Hydrogen in a hard sphere with an electric field

In atomic units and without spin, H = ½p² − 1/r + 0.08z in the continuum ball r < 6, with ψ = 0 at its wall. Enclose E, the lowest level with L_z = 1. Levels are counted within that sector.

Bounds are rounded outwards (lower ones and floors down, upper ones up). Gaps come from the printed numbers.

Split off U = 0.08z, which is at least −0.48 in the ball. The rest separates, and local energies bound its first levels:
level | orbital | at least | with U = −0.48
1 | 2p | −0.0556 | −0.5356
2 | 3d | 0.1803 | −0.2997
3 | 4f | 0.4215 | −0.0585
4 | 3p | 0.4215 | −0.0585
5 | 5g | 0.6875 | 0.2075

Try f = r(6 − r)Y(1, 1), where Y(ℓ, m) are normalized spherical harmonics with Condon–Shortley signs.
  zY(1, 1) = r[(√5/5)Y(2, 1)], and ⟨r⟩ = 15/4.
With ⟨½p²⟩ = 7/24 and ⟨1/r⟩ = 7/24, E ≤ 7/24 − 7/24 ≤ 0.0000, and the variance is 0.06241. Temple's bound E ≥ ⟨H⟩ − variance/(ρ − ⟨H⟩) needs a floor ρ under level 2 but above ⟨H⟩, and −0.2997 is too low.

To raise it, replace U by sU − 0.48(1 − s), so that every level rises with s. A floor ρ for one level then stays valid at larger s. There, each negative root of (H − ρ)v = μ(H − ρ)²v in a basis gives a floor ρ + 1/μ for one of the levels below (Lehmann). With 105 polynomials, and each s chosen beforehand from their Ritz values:
s | floor used | new floors, from level 1 | seconds, given the matrices
0.5 | 0.2075 for level 5 | −0.3098, −0.0717, 0.1718, 0.1840 | 0.004
1 | 0.1718 for level 3 | −0.1118, 0.1368 | 0.004
With ρ = 0.1368 as the floor for level 2, the single function f gives E ≥ 0.00000 − 0.06241/0.1368 ≥ −0.46. Three orthogonal functions, each normalized, do better:
function | row of H | row of H² | coefficient
r(6 − r)Y(1, 1) | 0, 0.1721, 0.1386 | 0.06241, 0.17627, 0.04619 | 10
r(6 − r)(r − 15/4)Y(1, 1) | 0.1721, 0.5333, 0.0644 | 0.17627, 0.79970, 0.10733 | −2
r²(6 − r)Y(2, 1) | 0.1386, 0.0644, 0.2500 | 0.04619, 0.10733, 0.23360 | −1
That mixture has ⟨H⟩ ≈ −7.0152/105 ≈ −0.0668, ⟨H²⟩ ≈ 2.12812/105 ≈ 0.02027 and variance 0.0158, so −0.145 ≤ E ≤ −0.066.

Lehmann's lower bound is Temple's for the best mixture. Here it and Ritz's upper bound use polynomials in r, x, y and z that vanish at the wall, and Δ ≈ 0.249 is the distance to level 2.
degree | functions | Lehmann from 0.1368 | Ritz | gap/Δ | seconds, given the matrices
2 | 1 | −0.46 | 0.01 | 1.9 | 0.003
3 | 3 | −0.144 | −0.091 | 0.21 | 0.003
4 | 6 | −0.1154 | −0.1092 | 0.025 | 0.003
5 | 10 | −0.11192 | −0.11159 | 0.0013 | 0.003
6 | 15 | −0.111765 | −0.111750 | 6.0e-5 | 0.003
8 | 28 | −0.11175764 | −0.11175740 | 9.6e-7 | 0.003
The first floor, −0.2997, is below E itself.

The best function has ⟨z⟩ ≈ −1.38 (f has 0), and its largest weights are 0.79700 on Y(1, 1), 0.18619 on Y(2, 1), 0.01609 on Y(3, 1), 7.0e-4 on Y(4, 1) and 1.8e-5 on Y(5, 1) (uncertified).

Scaling the applied field:
factor | steps in s | level 2's floor before | after | lower | upper
0.1 | 1 | 0.1323 | 0.1798 | −0.056127 | −0.056126
0.3 | 1 | 0.0363 | 0.1759 | −0.060692 | −0.060691
0.7 | 2 | −0.1557 | 0.1576 | −0.083350 | −0.083349
1 | 2 | −0.2997 | 0.1368 | −0.111758 | −0.111757
1.3 | 3 | −0.4437 | 0.1116 | −0.149202 | −0.149201